Gap of a frustration-free condensate with 3 modes

N bosons with annihilators a, b, c have the Hamiltonian H/N, where H = B₁†B₁ + 2B₂†B₂ + B₃†B₃ + 2B₄†B₄ and
B₁ = 2ab − ac
B₂ = ac − 4b²
B₃ = ac − c²
B₄ = 2bc − c²
Bound the least nonzero level Δ as N → ∞.

All bounds are rounded outwards (lower ones down, upper ones up). The percentage width comes from the printed bounds.

H is a sum of positive terms hᵢⱼ, one for each pair of particles. On monomials in the creation operators it acts by differentiation, and is an integer matrix. Two particles: H = [[4,−2,0,0,0], [−2,4,−16,0,−2], [0,−8,64,0,0], [0,0,0,8,−8], [0,−1,0,−4,6]] on ab,ac,b²,bc,c²; and H = 0 on any other pair. So a pair term has norm at most 66.066.

Upper bounds. A condensate φ on which every B vanishes has zero energy. Move one boson to an eigenvector of the weighted sum of ∇B∇Bᵀ/|φ|². That state is an eigenstate of H/N up to an error of order 1/√N, so each nonzero eigenvalue x is at least Δ. For example, by amplitudes a:b:c,
1:0:0 has [[0,0,0], [0,4,−2], [0,−2,4]], x(x − 2)(x − 6) = 0, so Δ ≤ 2.
2:1:2 has [[12,−32,4], [−32,176,−56], [4,−56,24]]/9, x(9x² − 212x + 272) = 0, so Δ ≤ (106 − 26√13)/9 ≤ 1.362.

Lower bounds. H² sums products of pair terms that coincide (≥ 0), share one particle (T) or are disjoint (R ≥ 0). If T + tR ≥ κH for n particles and some fixed t, averaging over the n-subsets of N particles gives T + tR(n − 3)/(N − 3) ≥ κH(N − 2)/(n − 2). For large N the left side is at most H², so Δ ≥ κ/(n − 2). For n = 3, κ is the least generalized eigenvalue away from the zero mode. On the class of connected states on which H acts:
a²b,a²c,ab²,abc,ac²,b³,b²c,bc²,c³: H = [[8,−4,0,0,0,0,0,0,0], [−4,8,−16,0,−2,0,0,0,0], [0,−16,72,−2,0,0,0,0,0], [0,0,−4,16,−12,−48,0,−2,0], [0,−2,0,−6,14,0,−16,0,−6], [0,0,0,−8,0,192,0,0,0], [0,0,0,0,−16,0,80,−8,0], [0,0,0,−1,0,0,−8,22,−24], [0,0,0,0,−2,0,0,−8,18]], T = [[40,−32,32,0,4,0,0,0,0], [−32,40,−192,36,−24,0,32,0,12], [32,−192,1184,−160,40,0,0,0,0], [0,72,−320,456,−216,−6720,160,−56,108], [4,−24,40,−108,170,288,−416,172,−132], [0,0,0,−1120,96,24576,0,0,0], [0,32,0,80,−416,0,2304,−704,240], [0,0,0,−28,172,0,−704,480,−624], [0,4,0,18,−44,0,80,−208,318]], κ = −6.511
That proves nothing.

Lower bounds on Δ as n grows. Knabe's version uses only the n-particle gap ε and the pair term's norm, and the other columns are κ/(n − 2):
n | largest matrix | gap ε of H ≥ | Knabe (ε − 66.066)/(n − 2) | t = 0 | t = 1 | t = 100 | seconds
3 | 9 | 2.629 | none | fails (≈ −6.5) | fails (≈ −6.5) | fails (≈ −6.5) | 0.01
4 | 14 | 3.276 | none | fails (≈ −4.8) | fails (≈ −4.1) | 0.139 | 0.02
5 | 20 | 3.931 | none | fails (≈ −3.9) | fails (≈ −3.0) | 0.631 | 0.02
7 | 35 | 5.425 | none | fails (≈ −2.9) | fails (≈ −1.9) | 1.09 | 0.02
10 | 65 | 8.308 | none | fails (≈ −2.1) | fails (≈ −0.98) | 1.298 | 0.03
15 | 135 | 14.78 | none | fails (≈ −1.3) | fails (≈ −0.21) | 1.338 | 0.07
25 | 350 | 29.44 | none | fails (≈ −0.71) | 0.511 | 1.349 | 0.8

So 1.349 ≤ Δ ≤ 1.362, a width of 0.95% of the upper bound. A worst state (uncertified) at n = 25, t = 100 has mean composition 45:11:44%, against 44:11:44% (100% in all before rounding) for the best condensate above.